Cutting planes from counting electrons and coupling spins: 8 electrons in 8 orbitals of triplet cyanonitrene with its N1–C and C–N3 bonds stretched to 2.35 Å

Triplet cyanonitrene (CN₂, SMILES N#C[N], with its heavy atoms numbered from the left), with its N1–C and C–N3 bonds stretched from 1.21 to 2.35 Å. It lies along z. We keep 8 electrons in 8 localized ROHF/cc-pVDZ orbitals of the triplet, and freeze the other 12. Filled in the mean field: 1 = s(C), 2 = px(N1) + px(N3), 3 = py(N1) + py(N3). Half filled: 4 = px(N1) − px(N3), 5 = py(N1) − py(N3). Empty: 6 = px(C), 7 = py(C), 8 = pz(N3).

H = Σ h_pq E_pq + ½ Σ (pq|rs)(E_pq E_rs − δ_qr E_ps), where E_pq = a_p†a_q + b_p†b_q, and a and b annihilate up and down electrons. Our bounds are for this finite model, defined by these rounded integrals, with h_pq = h_qp, (pq|rs) = (qp|rs) = (rs|pq) and all others zero. Repulsion integrals under 2 were replaced by their mean field. All energies are in millihartree.
h11 = −2745, h22 = −2424, h33 = −2424, h44 = −2458, h55 = −2458, h66 = −2337, h77 = −2337, h88 = −2527, h18 = −27, h26 = 32, h37 = 32
(11|11) = 573, (11|22) = 237, (11|33) = 237, (11|44) = 222, (11|55) = 222, (11|66) = 551, (11|77) = 551, (11|88) = 277, (22|22) = 364, (22|33) = 335, (22|44) = 381, (22|55) = 349, (22|66) = 243, (22|77) = 237, (22|88) = 352, (33|33) = 364, (33|44) = 349, (33|55) = 381, (33|66) = 237, (33|77) = 243, (33|88) = 352, (44|44) = 400, (44|55) = 365, (44|66) = 227, (44|77) = 224, (44|88) = 366, (55|55) = 400, (55|66) = 224, (55|77) = 227, (55|88) = 366, (66|66) = 572, (66|77) = 515, (66|88) = 273, (77|77) = 572, (77|88) = 273, (88|88) = 670
(12|12) = 6, (13|13) = 6, (16|16) = 109, (17|17) = 109, (18|18) = 18, (23|23) = 15, (24|24) = 264, (25|25) = 16, (26|26) = 29, (27|27) = 2, (28|28) = 15, (34|34) = 16, (35|35) = 264, (36|36) = 2, (37|37) = 29, (38|38) = 15, (45|45) = 17, (46|46) = 19, (48|48) = 17, (57|57) = 19, (58|58) = 17, (67|67) = 28, (68|68) = 6, (78|78) = 6
(11|18) = −39, (11|26) = 70, (11|37) = 70, (22|18) = 10, (22|26) = −38, (22|37) = −32, (33|18) = 10, (33|26) = −32, (33|37) = −38, (44|18) = 13, (44|26) = −47, (44|37) = −39, (55|18) = 13, (55|26) = −39, (55|37) = −47, (66|18) = −38, (66|26) = 72, (66|37) = 61, (77|18) = −38, (77|26) = 61, (77|37) = 72, (88|18) = 19, (88|24) = −231, (88|26) = −28, (88|35) = −231, (88|37) = −28, (88|46) = 61, (88|57) = 61
(12|16) = 25, (12|48) = −2, (12|68) = −3, (13|17) = 25, (13|58) = −2, (13|78) = −3, (14|48) = 2, (15|58) = 2, (16|68) = −14, (17|78) = −14, (18|24) = −9, (18|26) = −11, (18|35) = −9, (18|37) = −11, (18|46) = 4, (18|57) = 4, (23|27) = −3, (23|36) = −3, (23|45) = 16, (23|67) = 3, (24|35) = 232, (24|46) = −69, (24|57) = −61, (25|34) = 16, (25|47) = −4, (25|56) = −4, (26|37) = 24, (27|36) = 2, (27|45) = −4, (27|67) = 6, (28|48) = −16, (28|68) = −3, (34|47) = −4, (34|56) = −4, (35|46) = −61, (35|57) = −69, (36|45) = −4, (36|67) = 6, (38|58) = −16, (38|78) = −3, (45|67) = 2, (46|57) = 16, (48|68) = 4, (58|78) = 4

How far can a lower bound on the energy E of the lowest triplet be raised by linear inequalities that can be derived by hand, with no new matrix conditions? The variational 2-RDM (two-electron reduced density matrix) lower bound, or bootstrap, is a semidefinite program. Its unknowns are the one- and two-body moments (expectation values), and it minimizes ⟨H⟩ under conditions that the true state meets. The moments that it finds, the minimizer, need not be those of any state. They can be taken real, and averaged over spin rotations and the changes of orbitals' signs that leave H unchanged. For an open shell, averaging over rotations makes the program smaller but the bound weaker. We start with the sum rules ⟨N⟩ = 8, ⟨E_pq N⟩ = 8⟨E_pq⟩ and ⟨S²⟩ = 2, and with ⟨O†O⟩ ≥ 0 for every O that removes two electrons (the P condition), adds two (Q) or moves one (G). At each step we try several further conditions, and keep the cheapest that gains at least three quarters as much as the best.

For orbital 1, say, n1 = E11, m1 = 2 − n1, q1 = n1 − 1, S1 is its spin, and z1, s1 and d1 project on zero, single and double occupation. A configuration lists the number of electrons in each orbital. The upper bound comes from a trial state, here an equal mixture of the two degenerate lowest triplet eigenvectors, at −12346.515. Its main configurations, with their weights rounded down, are 22210001 8.1%, 22201001 8.1%, 22111001 7.8%, 21211001 7.8%, 20221001 7.8%, 22012001 7.8%. Numbers are computed in floating point unless they are called proved. Proved bounds are rounded outwards. Unproved energies and gains can be off by 1 in their last digit, as we round them so that they add up. Working uses the printed numbers, an expectation value given without working uses the unrounded moments, and a 0 may be a small number rounded.

Step 1. P, Q and G give −12372.176, which leaves a gap of 25.661. We show a few of the moments, rounded, in units of 10⁻³. We mostly pick ones that differ a lot from the trial state's, or that a test below depends on.
moment | meaning | trial state | minimizer
z1 | s(C) empty | 36 | 53
m1n6 | holes in s(C) times electrons in px(C) | 72 | 149
S1·S6 | spin correlation of s(C) and px(C) | 0 | 8
S1·S8 | spin correlation of s(C) and pz(N3) | 0 | −22
S2·S5 | spin correlation of orbital 2 and orbital 5 | −41 | 80
S3·S4 | spin correlation of orbital 3 and orbital 4 | −41 | 80
E52E43 | electrons from orbital 2 to orbital 5 and from orbital 3 to orbital 4 | −326 | −190
Against the trial state, the minimizer changes the terms of H that move no electrons by +14.57. Among the others, it saves most on moving two electrons from orbitals 2 and 3 to orbitals 4 and 5 (−46.13), then an electron from orbital 2 to px(C) (−29.23), then an electron from orbital 3 to py(C) (−29.23).

To find the numbered tests, we scan thousands of simple inequalities at the minimizer, and pick a few that it breaks, favouring short ones with a large estimated gain.

(1) The spin of px(C) can couple to s(C) only while that holds one electron, and S1·S6 is −¾ in a singlet and ¼ in a triplet. So S1·S6 ≤ ¼ s1.
⟨¼ s1 − S1·S6⟩ = ¼(6) − 8 = −6.5, which is impossible. The trial state gives 0.4.

(2) The spin of s(C) can't pair fully with orbitals 4, 5 and 8 at once. They have spin j ≤ 3/2, and its product with a spin ½ is at least −(j + 1)/2. So S1·(S4 + S5 + S8) ≥ −(5/4) s1.
⟨(5/4) s1 + S1·S4 + S1·S5 + S1·S8⟩ = (5/4)(6) + (−17) + (−17) + (−22) = −48.5, which is impossible. The trial state gives 2.4.

(3) An odd number of electrons in s(C), px(C) and py(C) leaves a net spin. With Y = m1 − n6 − n7 + 1 and T = S1 − S6 − S7, Y + 2Tz is odd, so its square is at least 1, and averaging over rotations gives 3Y² + 4T² ≥ 3.
⟨Y²⟩ = ⟨1 + 3 m1 − n6 − n7 + 2 z1 + 2 d6 + 2 d7 − 2 m1n6 − 2 m1n7 + 2 n6n7⟩ = 1000 + 3(112) − 140 − 140 + 2(53) + 2(36) + 2(36) − 2(149) − 2(149) + 2(50) = 810
⟨T²⟩ = ⟨¾ s1 + ¾ s6 + ¾ s7 − 2 S1·S6 − 2 S1·S7 + 2 S6·S7⟩ = ¾(6) + ¾(67) + ¾(67) − 2(8) − 2(8) + 2(−2) = 69
⟨3Y² + 4T² − 3⟩ = 3(810) + 4(69) − 3000 = −294, which is impossible. The trial state gives 25.1.

A triangle inequality says that the probabilities of an occupation pattern on three spin orbitals and of its opposite have a nonnegative sum.
A condition's cost is its number of Lagrange multipliers: one for an equation or inequality, and r(r + 1)/2 for each spin block with r rows, which makes 6304 for P, Q and G. Its gain is the rise in the bound when we add it and solve again.
condition | cost | gain
(1) alone | 1 | 0.319
(2) alone | 1 | 0.697
(3) alone | 1 | 1.168
(1) for every choice of orbitals | 56 | 1.429
(3) for every choice of orbitals | 168 | 1.473
all triangle inequalities | 1120 | 2.154
We keep all triangle inequalities, and the gap falls to 23.507.

Step 2.
moment | meaning | trial state | minimizer
z1 | s(C) empty | 36 | 53
m1n6 | holes in s(C) times electrons in px(C) | 72 | 139
S2·S5 | spin correlation of orbital 2 and orbital 5 | −41 | 110
S4·S6 | spin correlation of orbital 4 and px(C) | 2 | −59
E52E43 | electrons from orbital 2 to orbital 5 and from orbital 3 to orbital 4 | −326 | −87

(4) X = n6 + n7 + 2 q8 − m1 takes integer values, so X² ≥ X.
⟨X⟩ = ⟨n6 + n7 + 2 q8 − m1⟩ = 143 + 143 + 2(−11) − 114 = 150
⟨X²⟩ = ⟨4 + m1 + n6 + n7 + 2 z1 + 2 d6 + 2 d7 − 4 s8 − 2 m1n6 − 2 m1n7 − 4 m1q8 + 2 n6n7 + 4 n6q8 + 4 n7q8⟩ = 4000 + 114 + 143 + 143 + 2(53) + 2(32) + 2(32) − 4(987) − 2(139) − 2(139) − 4(2) + 2(59) + 4(−21) + 4(−21) = 72
⟨½X(X − 1)⟩ = ½(72) − ½(150) = −39, which is impossible. The trial state gives 4.2.

(5) The spin of px(C) can't pair fully with orbitals 2 and 4 at once. They have spin j ≤ 1. So S6·(S2 + S4) ≥ −s6.
⟨s6 + S2·S6 + S4·S6⟩ = 79 + (−43) + (−59) = −23, which is impossible. The trial state gives 10.4. Mixing in 23/33.4 ≈ 69% of the trial state would repair it, so alone it can close at most that much of the gap.

(6) W = S1·S8 − 3 S1·S7 vanishes unless s(C) has an unpaired electron. If only orbital 8 has one too, W ≥ −¾, and if only 7 has, W ≥ −¾. If both have, W is −½ in the quartet and ½ ± ½√13 in the doublets. So, rounding down, W ≥ −(11/8) s1.
⟨(11/8) s1 + S1·S8 − 3 S1·S7⟩ = (11/8)(8) + (−6) − 3(6) = −13, which is impossible. The trial state gives 2.5. So alone it can close at most 13/15.5 ≈ 84% of the gap.

condition | cost | gain
(4) alone | 1 | 0.128
(5) alone | 1 | 0.087
(6) alone | 1 | 0.292
(4), (5) and (6) | 3 | 0.499
(1) for every choice of orbitals | 56 | 0.570
(5) for every choice of orbitals | 168 | 0.336
(3) for every choice of orbitals | 168 | 0.000
(6) for every choice of orbitals | 336 | 0.553
The last addition has cut the gain of (3) for every choice of orbitals from 1.473 to 0.000. We keep (4), (5) and (6), and the gap falls to 23.008.

Step 3.
moment | meaning | trial state | minimizer
z1 | s(C) empty | 36 | 53
S2·S5 | spin correlation of orbital 2 and orbital 5 | −41 | 114
S3·S4 | spin correlation of orbital 3 and orbital 4 | −41 | 115
S5·S7 | spin correlation of orbital 5 and py(C) | 2 | −52
E52E43 | electrons from orbital 2 to orbital 5 and from orbital 3 to orbital 4 | −326 | −61

(7) W = S1·S5 − 3 S1·S6 vanishes unless s(C) has an unpaired electron. If only orbital 5 has one too, W ≥ −¾, and if only 6 has, W ≥ −¾. If both have, W is −½ in the quartet and ½ ± ½√13 in the doublets. So, rounding down, W ≥ −(11/8) s1.
⟨(11/8) s1 + S1·S5 − 3 S1·S6⟩ = (11/8)(8) + (−6) − 3(6) = −13, which is impossible. The trial state gives 2.5. So alone it can close at most 13/15.5 ≈ 84% of the gap.

(8) The spin of py(C) can't pair fully with orbitals 3 and 5 at once. They have spin j ≤ 1. So S7·(S3 + S5) ≥ −s7.
⟨s7 + S3·S7 + S5·S7⟩ = 70 + (−45) + (−52) = −27, which is impossible. The trial state gives 10.4. So alone it can close at most 27/37.4 ≈ 72% of the gap.

condition | cost | gain
(7) alone | 1 | 0.162
(8) alone | 1 | 0.135
(7) and (8) | 2 | 0.281
(1) for every choice of orbitals | 56 | 0.296
(8) for every choice of orbitals | 168 | 0.182
(3) for every choice of orbitals | 168 | 0.000
(7) for every choice of orbitals | 336 | 0.250
We keep (7) and (8), and the gap falls to 22.727.

In one more step we solve with 4 conditions, but the one that we would keep narrows the gap by under 1%. We stop without it.

Erdahl's T1 condition is ⟨O†O + OO†⟩ ≥ 0 for any sum O of products of three annihilators. The three-body terms cancel. T2 is like T1, but for products of a creator followed by two annihilators. T2′ extends T2 by letting each of its two squares add its own single annihilators, on any of the same orbitals, to O.
These three additions cost 1125, and close 11% of the gap. Leaving out each addition in turn would lose 1.187, 0.534 and 0.281. For comparison, P, Q and G would leave 7.076 with all of T1 at a cost of 15792, or 5.836 with all of T2′ at a cost of 164856. On top of all of T2′, our inequalities would still gain 0.179, so it doesn't imply them all.

For the member of the multiplet with Sz = S, which S₊ annihilates, instead of the average over rotations, P, Q and G alone would cost 18200 and leave an energy gap of 21.479.

For the conditions that we kept, the Lagrange multipliers write H as a constant plus terms with nonnegative expectation values (a sum-of-squares certificate, too long to print). Rounding them and the trial state, checking in exact arithmetic and rounding the result outwards proves −12369.243 ≤ E ≤ −12346.515.
Evaluating the certificate in the trial state shows where the remaining gap is, rounded so as to add up: 1.395 in P, 2.754 in Q, 17.768 in G, 0.525 in all triangle inequalities, 0.172 in (4), (5) and (6) and 0.113 in (7) and (8).